Dicke model of 5 + 50 qubits

Qubits with Pauli matrices X, Y, Z form groups of N = 5 and 50, and Σₛ sums over group s. They couple to an untruncated mode through q = a + a† and yₛ = ΣₛXᵢ/√Nₛ. In units of a's quantum,
H = a†a + 0.25Σ₁Zᵢ + 0.5Σ₂Zᵢ + 0.4qy₁ + 0.6qy₂.
Enclose the ground energy E over all spin sectors, and ⟨q²⟩.

Bounds are rounded outwards (lower ones down, upper ones up), and product states' energies are rounded up. Gaps come from the printed numbers.

With |A|² = A†A, a†a = |a − a†|²/4 + q²/4 − 1/2, so the commuting coordinates x = (q, y₁, y₂) have the potential xᵀKx/4, with K = [1, 0.8, 1.2; 0.8, 0, 0; 1.2, 0, 0]. The qubits' splittings are Δ = 0.5, 1. If each group were an oscillator (Holstein–Primakoff), the squared frequencies would be the eigenvalues of diag(1, 0.5, 1)(K + diag(0, 0.5, 1)), so z³ − 2.25z² − 0.26z + 0.43 = 0 and z ≈ −0.450, 0.419, 2.28. A negative root means that ⟨X⟩ = 0 is unstable at large N, so there is no estimate. A product state with ⟨X⟩ = 0.988, 0.832, and each mode in its best Gaussian state, gives E ≤ −33.5420. Ritz's method on 2976 permutation-symmetric states about it gives E ≤ −33.5869, a gain of C ≈ 0.0449.

From below, subtract |A|²/4 for one operator A on each mode and each qubit, as if the ground state were a Gaussian in x.
For a: A = (a − a†) + 0.92q + 1.24y₁ + 0.912y₂. Its commutator leaves (0.92 − 1)/2 = −0.04.
For a qubit of group 1: A = −icY + 1.786(X − y₁/√5) + (0.079q + 0.745y₁ − 0.158y₂)/√5. Its own X has the weight 1.786 + (0.745 − 1.786)/5 = 1.5778, so c = 0.5/1.5778 ≈ 0.31690 makes the commutator supply 0.25Z. In the sum over the group, Σ(X − y/√N)² = N − y² and its cross terms cancel, so the group costs 5(c² + 1.786²)/4 ≤ 4.1128.
For a qubit of group 2: A = −icY + 1.343(X − y₂/√50) + (0.383q − 1.044y₁ + 0.971y₂)/√50. Its own X has the weight 1.343 + (0.971 − 1.343)/50 = 1.33556, so c = 1/1.33556 ≈ 0.74875, and the cost is 50(c² + 1.343²)/4 ≤ 29.5535.
Let W's rows be the linear forms in x that end each A. What is left of K is
K + diag(0, 1.786², 1.343²) − WᵀW = [0.00067, 0.000197, 0.001549; 0.000197, 0.007235, 0.000554; 0.001549, 0.000554, 0.0041].
That is positive semidefinite, with the nonzero pivots 6.7e-4, 0.0072, 5.2e-4, so E ≥ −0.04 − 4.1128 − 29.5535 = −33.7063.

With more digits, and with parts of W left out:
restriction | lower bound | gap/C | time
no x in the mode's A (adiabatic) | −34.043 | 10 | 10 ms
W diagonal | −34.379 | 18 | 10 ms
no q in the qubits' A | −33.740 | 3.4 | 10 ms
no y in the mode's A | −34.039 | 10 | 10 ms
no restriction | −33.6872 | 2.2 | 20 ms

Re-optimized squares give H + 0.01q² ≥ −32.9433 and H − 0.01q² ≥ −34.5145. Subtracting E ≤ −33.5869 and dividing shows 64.36 ≤ ⟨q²⟩ ≤ 92.76 in the ground state, where a's vacuum has 1.

With one thing changed, and C taken afresh in each row:
change | product state's ⟨X⟩ | its energy | oscillator estimate | E | gap/C
mode–qubit couplings × 0.25 | 0, 0 | −26.2500000 | −26.2689285 | [−26.2688912, −26.2688832] | 4.2e-4
× 0.5 | 0, 0 | −26.25000 | −26.34609 | [−26.34421, −26.34366] | 0.0059
× 0.75 | 0.916, 0.477 | −27.020 | unstable | [−27.219, −27.126] | 0.88
× 1.5 | 0.998, 0.967 | −62.592 | unstable | [−62.671, −62.603] | 6.2
× 2 | 0.999, 0.99 | −107.3676 | unstable | [−107.4173, −107.3737] | 7.1
each N × 4 | 0.988, 0.832 | −134.168 | unstable | [−134.309, −134.212] | 2.2
each N × 20 | 0.988, 0.832 | −670.841 | unstable | [−670.982, −670.886] | 2.1